Lowest level of a polyomino of 16 squares with hard, attractive and free walls

· A · B · · ·
C D E F G H ·
I J K L M N O
P · · · · · ·

In the union of these 16 unit squares, a particle has the energy ∫|∇ψ|² + ∮αψ², so that ∂ψ/∂n + αψ = 0 on the boundary. Here α = 0 (free, or Neumann) along the bottom of JKLMNO; α = −1 along the left of CIP, the top of E and the top of GH; and α = ∞ (hard, ψ = 0) on every other wall. Bound the lowest eigenvalue λ, in the continuum, and decide its sign. How does λ respond to a change of one wall?

Bounds are rounded outwards (lower ones down, upper ones up). Gaps come from the printed numbers.

Along a straight run of squares, the energy per unit probability is at least the lowest level of an interval with the same length and end coefficients.

direction | runs | length | α at the ends | level ≥
along x | A, B | 1 | ∞, ∞ | 9.8696
along x | CDEFGH | 6 | −1, ∞ | −1.0000
along x | IJKLMNO | 7 | −1, ∞ | −1.0000
along x | P | 1 | −1, ∞ | 0
along y | ADJ, BFL | 3 | 0, ∞ | 0.2741
along y | CIP | 3 | ∞, ∞ | 1.0966
along y | EK, GM, HN | 2 | −1, 0 | −1.0665
along y | O | 1 | 0, ∞ | 2.4674

No square's two runs are cheaper than E's, so slicing gives λ ≥ −2.0665.

From above, try a piecewise bilinear ψ with these corner values:

 ·  0  0  0  0  ·  ·  ·
 0  0  0  0  0  6  0  ·
20  8  4  4  4  3  0  0
20  0  6  6  5  4  2  0
 0  0  ·  ·  ·  ·  ·  ·

Summed over A to P, ∫|∇ψ|² = (0 + 0 + 1536 + 256 + 96 + 96 + 88 + 144 + 1696 + 160 + 24 + 16 + 12 + 52 + 16 + 1600)/6 = 2896/3 and ∫ψ² = (0 + 0 + 2496 + 448 + 192 + 192 + 412 + 252 + 6016 + 784 + 912 + 820 + 582 + 208 + 16 + 1600)/36 = 7465/18. The integral of ψ² is 2072/3 where α = −1. So λ ≤ 4944/7465 ≤ 0.6623.

Hersch's method gives each shared edge its own number p, and adds p∫ψ² over that edge to the energy on one side and −p∫ψ² on the other, which changes nothing in total. Each square then separates into intervals with these Robin coefficients at their ends (α at walls), and λ is at least the lowest square's level. The table gives each interval's two coefficients and its ground state, with rounded constants and coordinates measured within the square, and adds up the exact levels, each rounded down.

square | x ends: ground state | y ends: ground state | level ≥
A | (∞, ∞): sin(πx) | (−3.1, ∞): sinh(3.09(1−y)) | 9.8696 − 9.5303 = 0.3393
B | (∞, ∞): sin(πx) | (−3.1, ∞): sinh(3.09(1−y)) | 9.8696 − 9.5303 = 0.3393
C | (−1, 0.1): cosh(1.17(1−x) + 0.085) | (−0.5, ∞): sin(1.17(1−y)) | −1.3805 + 1.3585 = −0.0220
D | (−0.1, −0.9): cosh(1.15x − 0.087) | (−0.1, 3.1): sin(1.13(1−y) + 0.35) | −1.3139 + 1.2824 = −0.0315
E | (0.9, 0.8): cos(1.22x − 0.64) | (−0.1, −1): cosh(1.23y − 0.082) | 1.4828 − 1.5027 = −0.0199
F | (−0.8, −0.9): cosh(1.41x − 0.65) | (0.3, 3.1): sin(1.37(1−y) + 0.42) | −1.9750 + 1.8773 = −0.0977
G | (0.9, 0.5): cos(1.11x − 0.68) | (0.2, −1): cosh(1.15y + 0.18) | 1.2252 − 1.3258 = −0.1006
H | (−0.5, ∞): sin(1.17(1−x)) | (0.3, −1): cosh(1.13y + 0.27) | 1.3585 − 1.2750 = 0.0835
I | (−1, 0.1): cosh(1.17(1−x) + 0.085) | (1, 0.5): cos(1.14y − 0.72) | −1.3805 + 1.2910 = −0.0895
J | (−0.1, 0): cosh(0.322(1−x)) | (0, 0.1): cos(0.311y) | −0.1035 + 0.0967 = −0.0068
K | (0, −0.1): cosh(0.322x) | (0, 0.1): cos(0.311y) | −0.1035 + 0.0967 = −0.0068
L | (0.1, 0.2): cos(0.539x − 0.18) | (0, −0.3): cosh(0.577y) | 0.2903 − 0.3326 = −0.0423
M | (−0.2, 0.5): cos(0.426x + 0.44) | (0, −0.2): cosh(0.463y) | 0.1816 − 0.2141 = −0.0325
N | (−0.5, 1.7): sin(0.499(1−x) + 0.29) | (0, −0.3): cosh(0.577y) | 0.2487 − 0.3326 = −0.0839
O | (−1.7, ∞): sinh(1.55(1−x)) | (0, ∞): cos(πy/2) | −2.4173 + 2.4674 = 0.0501
P | (−1, ∞): (1−x) | (∞, −1): y | 0

Hence λ ≥ −0.1006, set by G. Subdividing tightens this. Each row below uses the optimal p on its grid for the lower bound, and Rayleigh–Ritz with piecewise biquadratic functions for the upper one. The best trial state's kinetic energy is 1.58. Graded parts grow as 1:3:5:… from both ends.

parts per side | numbers p | functions | lower | upper | gap/kinetic energy | time
1 | 20 | 61 | −0.0422 | 0.3259 | 23% | 10 ms
2 equal | 104 | 253 | 0.0318 | 0.2808 | 16% | 20 ms
4 graded | 464 | 1021 | 0.1252 | 0.2351 | 7.0% | 60 ms
8 graded | 1952 | 4093 | 0.1701 | 0.2167 | 2.9% | 0.2 s
16 graded | 8000 | 16381 | 0.1901 | 0.2094 | 1.2% | 1.2 s

The attraction is too weak to pull λ below zero, which row 2 above is the first to prove.

With a single wall changed, the same two methods give these enclosures of λ, for seven of the 16 walls.

wall | α | lower | upper
bottom of JKLMNO | 0 → ∞ | 0.4273 | 0.4328
top of E | −1 → 0 | 0.213 | 0.237
left of CIP | −1 → 0 | 0.273 | 0.306
top of GH | −1 → 0 | 0.221 | 0.246
top of B | ∞ → 0 | 0.183 | 0.212
top of C | ∞ → 0 | −0.516 | −0.494
top of A | ∞ → 0 | 0.183 | 0.212